⁹³Zr in the d5/2–s1/2–d3/2–g7/2 shell model with a Gaussian force, spin 3/2

⁹³Zr is modelled as three neutrons outside an inert ⁹⁰Zr core, in the finite basis of the orbits 1d5/2, 2s1/2, 1d3/2 and 0g7/2 at ε = 0, 1.2, 2 and 2.2 MeV. They interact only through the force v exp(−r₁₂²/(0.6 b)²), for oscillator orbitals of length b, with v = −48 MeV in spin singlets and 24 MeV in triplets. Bound E, the lowest of the 25 levels with spin I = 3/2.

Bounds are rounded outwards (lower ones down, upper ones up). Gaps come from the printed numbers, and each set of other percentages is rounded to sum to 100%, counting any unlisted rest.

Some diagonal elements of the interaction V, in MeV:
d5/2–d5/2, J = 0, 2, 4: −0.82, −0.16, −0.06
d5/2–s1/2, J = 2, 3: −0.34, 0.15
d5/2–d3/2, J = 1…4: 0.20, −0.004, 0.09, −0.50
s1/2–s1/2, J = 0: −0.86
s1/2–d3/2, J = 1, 2: 0.15, −0.18
d3/2–d3/2, J = 0, 2: −0.48, −0.08
Between J = 0 pairs in d5/2, s1/2, d3/2, g7/2, V ≈ [−0.82, −0.32, −0.84, −0.47; −0.32, −0.86, −0.26, −0.21; −0.84, −0.26, −0.48, −0.31; −0.47, −0.21, −0.31, −0.76].

Average over all determinants of (d5/2)³. Pair counts times means of the unrounded V are 3·(−0.144) for d5/2–d5/2. With Σε = 0, this centroid, taken without regard to spin, is −0.43.

H is the sum over 3 pairs of V + (ε₁ + ε₂)/2, whose lowest eigenvalues are at least −1.315 (J = 0), −0.458 (J = 2), −0.196 (J = 4) and 0.254 (J = 2). So E ≥ 3·(−1.315) ≥ −3.95. By Sasaki's bound one pair state holds at most (3 − 1)/2 = one pair, so filling the multiplets gives E ≥ 1·(−1.315) + 2·(−0.458) ≥ −2.24.

Minimizing ⟨H⟩ over two-body density matrices that obey necessary conditions gives a lower bound. Coupled to good angular momentum, the matrix has 94 entries, with ⟨I²⟩ = 15/4 (which fixes the spin only on average). D, Q and G require ⟨O†O⟩ ≥ 0 for O = aa, a†a† and a†a, and T1 and T2 require ⟨O†O + OO†⟩ ≥ 0 for a†a†a† and a†a†a, in blocks labelled by the rank of O. Where a row's optimum clearly violates a block not yet imposed, one is named.
conditions | blocks, largest size | E ≥ | gap | violated eigenvalue | time
D | 7, 8 | −2.40 | 91% | G(1): −0.25 | 30 ms
DQ | 14, 8 | −2.40 | 91% | G(1): −0.25 | 50 ms
DG | 15, 13 | −1.49 | 45% | T1(3/2): −0.070 | 80 ms
DQG | 22, 13 | −1.49 | 45% | T1(3/2): −0.070 | 0.1 s
+T1 | 31, 28 | −1.44 | 43% | T2(5/2): −0.013 | 0.3 s
+T2 | 41, 89 | −1.38 | 40% | – | 2 s
From above, diagonalization (133 states, 30 ms) gives −0.59. So −1.38 ≤ E ≤ −0.59 MeV, with the lower bound from the +T2 row, whose own certificate isn't printed. Gaps to that upper bound are shares of 2.00 MeV, the depth of V's lowest eigenvalue.

In the trial state, the DQG certificate's squares make up its gap of 0.90 MeV (G 99%, D 1%). Of its 8 G blocks, these matter most. Listed, from unrounded values, are the lowest eigenvalue at the DQ optimum, the MeV lost if the block is dropped, its squares' value in the trial state, and the main transitions in its leading square.
block | eigenvalue | loss | value | transitions
(1) | −0.25 | 0.34 | 0.14 | 57% d3/2→d5/2, 14% g7/2→d5/2, 12% g7/2→g7/2
(3) | −0.23 | 0.26 | 0.69 | 34% g7/2→g7/2, 22% d3/2→d3/2, 16% d5/2→d5/2
(2) | −0.16 | 0.0060 | 0.04 | 35% g7/2→d5/2, 31% g7/2→d3/2, 9% d3/2→d5/2

The orbits' occupations (uncertified), and the number of pairs in the fullest J = 0 state:
optimum | d5/2 | s1/2 | d3/2 | g7/2 | pairs
DQ | 2.07 | 0.24 | 0.26 | 0.43 | 2.29
DQG | 2.78 | 0.06 | 0.11 | 0.04 | 1.15
+T1 | 2.68 | 0.11 | 0.15 | 0.06 | 1.09
+T2 | 2.68 | 0.12 | 0.14 | 0.06 | 1.08
diagonalization | 2.86 | 0.10 | 0.03 | 0.01 | 0.001

With ⟨H⟩ ≤ −0.59 added, the last rung proves that the lowest state has, on average, 1.72 to 2.98 nucleons in d5/2, 0.00 to 1.01 in s1/2, 0.00 to 0.83 in d3/2 and 0.00 to 0.65 in g7/2.